Sturmian bounds for Li₄HeH₄¹⁷⁺ as a centred tetrahedron with a larger concentric inverted tetrahedron

Nucleus 1 (charge 2) is at the origin; nuclei 2–5 (charge 3) are 1.2 from the origin along (1,1,1), (1,−1,−1), (−1,1,−1) and (−1,−1,1); nuclei 6–9 (charge 1) are 1.8 from the origin along (−1,−1,−1), (−1,1,1), (1,−1,1) and (1,1,−1). They are held fixed. An electron in ℝ³, at distances r₁, …, r₉ from them, has H = −½Δ − 2/r₁ − 3/r₂ − 3/r₃ − 3/r₄ − 3/r₅ − 1/r₆ − 1/r₇ − 1/r₈ − 1/r₉ in atomic units. We enclose its ground energy E.

Bounds are rounded outwards (lower ones down, upper ones up), and the ratios Mv/v up for E's lower bound and down for its upper one. Gaps and percentages of −E come from the printed bounds.

The point group Td makes the sites within {2–5} and {6–9} equivalent. The table gives the distances Rᵢⱼ, the potential of the other charges Zⱼ, and ⟨H⟩ (rounded up) in each nucleus's own 1s orbital. Distances, overlaps and matrices are shown rounded, but used unrounded.
site | to 1 | to 2–5 | to 6–9 | Σ Zⱼ/Rᵢⱼ | 1s energy
1 | – | 1.2 (×4) | 1.8 (×4) | 12.2 | −13.9
2 | 1.2 | 1.96 (×3) | 1.8 (×3), 3 | 8.26 | −12.7
6 | 1.8 | 1.8 (×3), 3 | 2.94 (×3) | 8.13 | −8.14
Site 1 gives E ≤ −13.9, and merging all 18 units of charge gives E ≥ −162.

In the inner product of −½Δ + k²/2, k/rᵢ = Σₙ Pᵢₙ/n, where Pᵢₙ projects on the n² Sturmians of shell n about site i (hydrogen orbitals, all with exponent k). So H ≥ −k²/2 exactly when K = Σ ZᵢPᵢₙ/n is at most k (Birman–Schwinger). Past shell N, replacing 1/n by 1/(N+1) raises K and gives a lower bound on E, while replacing it by 0 gives an upper bound. As Σₙ Pᵢₙ = 1, either leaves a finite matrix.

For N = 1, K ≤ 9 + ½Σ ZᵢPᵢ₁, and that sum's nonzero eigenvalues are those of Mᵢⱼ = S(Rᵢⱼ)Zⱼ, with the overlap S(R) = (1+kR)e^(−kR). For a positive v, the top one lies between the least and greatest (Mv)ᵢ/vᵢ (Collatz–Wielandt). At k = 10.6, S(1.2) = 4.1×10⁻⁵ and the rest are under 0.0005. With v = 1 the greatest ratio is 3.001. So K ≤ 9 + 3.001/2 ≤ 10.6, and E ≥ −56.18.
For the upper bound, K ≥ Σ ZᵢPᵢ₁. At k = 3.25, S(1.2) = 0.099, S(1.8) = 0.020, S(1.96) = 0.013, S(2.94) = 0.00075 and S(3) = 0.00063. Here are M, with its columns summed over equivalent sites, and a v:
M | 1 | 2–5 | 6–9 | v | Mv/v
1 | 2 | 1.190 | 0.079 | 3 | 3.586
2 | 0.198 | 3.114 | 0.060 | 4 | 3.262
6 | 0.039 | 0.179 | 1.002 | 0 | –
So K reaches 3.262 ≥ 3.25, and E ≤ −5.28125.

More shells, with k tuned, give these bounds in interval arithmetic. Only functions invariant under Td are needed, as the ground state is positive.
N | functions | tail 18/(N+1) | lower | upper | gap/(−E) | time
1 | 3 | 9 | −55.2 | −5.3 | 347% | 20 ms
2 | 8 | 6 | −32.1 | −6.8 | 176% | 10 ms
3 | 15 | 9/2 | −22.8 | −9.0 | 96% | 20 ms
4 | 27 | 18/5 | −18.2 | −11.1 | 49% | 10 ms
6 | 65 | 18/7 | −15.0 | −13.7 | 9.0% | 20 ms
8 | 128 | 2 | −14.55 | −14.21 | 2.4% | 30 ms
12 | 350 | 18/13 | −14.434 | −14.345 | 0.62% | 0.1 s
16 | 743 | 18/17 | −14.414 | −14.375 | 0.27% | 0.5 s
20 | 1354 | 6/7 | −14.407 | −14.385 | 0.15% | 1.7 s
From N = 12 to 20 the gap falls like N^−2.7. The upper bound passes site 1's −13.9 by N = 8. An uncertified Ritz calculation in 432 Gaussians gives −14.398.

A cut only misprices the weight beyond it. Here, uncertified, are the N = 20 trial state's weights ⟨Pᵢₙ⟩ in percent, the Gaussians' ⟨1/rᵢ⟩ = −∂E/∂Zᵢ, and the same derivative of the N = 2 lower bound.
site | n=1 | 2 | 3 | 4 | 5 | 6 | 7 | 8 | n>8 | ⟨1/rᵢ⟩ | at N=2
1 | 35.4 | 32.1 | 16.3 | 8.3 | 4.5 | 0.6 | 1.1 | 0.4 | 1.3 | 1.90 | 2.67
2 | 5.9 | 7.2 | 14.5 | 25.9 | 26.4 | 11.5 | 2.0 | 1.9 | 4.7 | 0.921 | 4.00
6 | <0.1 | 0.3 | 2.1 | 9.5 | 23.6 | 30.3 | 18.3 | 5.8 | 10.1 | 0.545 | 2.67
So ⟨−½Δ⟩ ≈ −14.40 + 2×1.90 + 12×0.921 + 4×0.545 ≈ 2.6. Cutting only some sites from 16 shells to 2 drops the lower bound from −14.42 to −22.04 for {2–5} (53% of −E), −16.90 for {6–9} (17%) and −14.63 for {1} (1.5%).

Changing the charge of {1}, at N = 16:
charge | E
0.5 | [−12.249, −12.171]
1 | [−12.859, −12.794]
1.5 | [−13.562, −13.512]
2 | [−14.414, −14.375]
2.5 | [−15.481, −15.441]
3 | [−16.812, −16.749]
E is concave in it, with slope −⟨1/r₁⟩. So the chords from 2 to 1.5 and 2.5 prove 1.6 ≤ ⟨1/r₁⟩ ≤ 2.22.